Bound states of a waveguide dead end with one lead

· · A · · · ·
· B C D · · ·
· · E · · · ·
· F G · · · ·
H I J K L M N
O · · P Q · ↓
· · · R · · ·

The lettered columns are 5, 3, 3, 3, 5, 3 and 5 wide, and the rows, from the top, 4, 3, 5, 3, 5, 3 and 4 high. The arrow continues its row or column to infinity. With hard walls, bound the eigenvalues λₙ of −∇² below the continuum.

Bounds are rounded outwards (lower ones down, upper ones up). Gaps and binding energies come from the printed numbers.

The lead is 5 wide, so the continuum's edge is π²/25 = 0.3947842. Hersch's method gives each shared border its own number p, and adds p∫ψ² over that border to the energy on one side and −p∫ψ² on the other, which changes nothing in total. Each piece then separates into intervals with these Robin coefficients at their ends (∞ at walls), and λ₁ is at least the lowest piece's level. The table gives each interval's two coefficients and its ground state, with rounded constants and coordinates measured within the piece, and adds up the exact levels, each rounded down.

piece | x ends: ground state | y ends: ground state | level ≥
A | (∞, ∞): sin(πx/3) | (−0.94, ∞): sinh(0.939(4−y)) | 1.096 − 0.882 = 0.214
B | (∞, −0.94): sinh(0.933x) | (∞, ∞): sin(πy/3) | −0.871 + 1.096 = 0.225
C | (0.94, 0.94): cos(0.646x − 0.97) | (−0.47, 0.94): sinh(0.448(3−y) + 0.52) | 0.417 − 0.201 = 0.216
D | (−0.94, ∞): sinh(0.933(3−x)) | (∞, ∞): sin(πy/3) | −0.871 + 1.096 = 0.225
E | (∞, ∞): sin(πx/3) | (−0.94, 0.47): cosh(0.940(5−y) + 0.55) | 1.096 − 0.884 = 0.212
F | (∞, −0.13): sin(0.425x) | (−0.3, ∞): sin(0.181(3−y)) | 0.180 + 0.032 = 0.212
G | (0.13, ∞): sin(0.595(3−x)) | (−0.41, 0.94): sinh(0.374(3−y) + 0.42) | 0.354 − 0.141 = 0.213
H | (∞, −0.22): sinh(0.111x) | (0.49, ∞): sin(0.474(5−y)) | −0.013 + 0.225 = 0.212
I | (0.22, −0.08): cos(0.160x − 0.94) | (∞, 0.3): sin(0.435y) | 0.025 + 0.189 = 0.214
J | (0.08, −0.06): sin(0.0428x + 0.49) | (∞, 0.41): sin(0.460y) | 0.001 + 0.211 = 0.212
K | (0.06, −0.01): cos(0.124x − 0.45) | (0.34, ∞): sin(0.445(5−y)) | 0.015 + 0.197 = 0.212
L | (0.01, 0.4): sin(0.222(5−x) + 0.51) | (0.2, ∞): sin(0.406(5−y)) | 0.049 + 0.164 = 0.213
M | (−0.4, 0.2): cosh(0.423(3−x) + 0.51) | (∞, ∞): sin(πy/5) | −0.180 + 0.394 = 0.214
N | (−0.2, ∞): (5−x) | (0.43, ∞): sin(0.464(5−y)) | 0.215
O | (∞, ∞): sin(πx/5) | (∞, −0.49): sinh(0.415y) | 0.394 − 0.173 = 0.221
P | (∞, 0.02): sin(0.536x) | (0.94, −0.34): sinh(0.276y + 0.30) | 0.287 − 0.076 = 0.211
Q | (−0.02, ∞): sin(0.301(5−x)) | (∞, −0.2): sin(0.351y) | 0.090 + 0.123 = 0.213
R | (∞, ∞): sin(πx/3) | (∞, −0.94): sinh(0.939y) | 1.096 − 0.882 = 0.214

The lead at N, with p = −0.43, has π²/25 − 0.43² ≥ 0.209. So λ₁ ≥ 0.209.

Cutting off a lead 1.5 widths down with a Robin wall of coefficient κ leaves a tail that costs at least its threshold minus κ². So λₙ is at least the smaller of that and the cut region's n-th level, which finite elements bound by Lehmann–Goerisch. The same functions, with tails that decay at the rate κ, give upper bounds. Binding is the edge minus the upper bound.

n | κ | lower | upper | binding/edge | gap/binding
1 | 0.3912 | 0.241683 | 0.241690 | 38.8% | 0.0046%
2 | 0.3051 | 0.301648 | 0.301656 | 23.6% | 0.0086%
3 | 0.1493 | 0.372476 | 0.372485 | 5.65% | 0.040%

Neumann cuts at the arrows' tails leave level 4 at or above 0.4403, so exactly three levels lie below the edge. The maps give the trial probabilities in percent (uncertified), with the sign of ψ, or ± where both signs matter.

n = 1, with under 1% in the lead:
 ·  · <1  ·  ·  ·  ·
 · <1 <1 <1  ·  ·  ·
 ·  · <1  ·  ·  ·  ·
 ·  1  1  ·  ·  ·  ·
 1  5 10 23 40  2  1
<1  ·  ·  5 11  ·  ·
 ·  ·  · <1  ·  ·  ·

n = 2, with under 1% in the lead:
  ·   ·  <1   ·   ·   ·   ·
  ·  <1  <1  <1   ·   ·   ·
  ·   ·  <1   ·   ·   ·   ·
  ·  +5  +6   ·   ·   ·   ·
+13 +31 +21  ±2 −13  −2  −1
 +1   ·   ·  −1  −4   ·   ·
  ·   ·   ·  <1   ·   ·   ·

n = 3, with 33% in the lead:
  ·   ·  <1   ·   ·   ·   ·
  ·  <1  <1  <1   ·   ·   ·
  ·   ·  <1   ·   ·   ·   ·
  ·  <1  <1   ·   ·   ·   ·
 +1  +1  <1  −2  ±2 +13 +46
 <1   ·   ·  −1  −1   ·   ·
  ·   ·   ·  <1   ·   ·   ·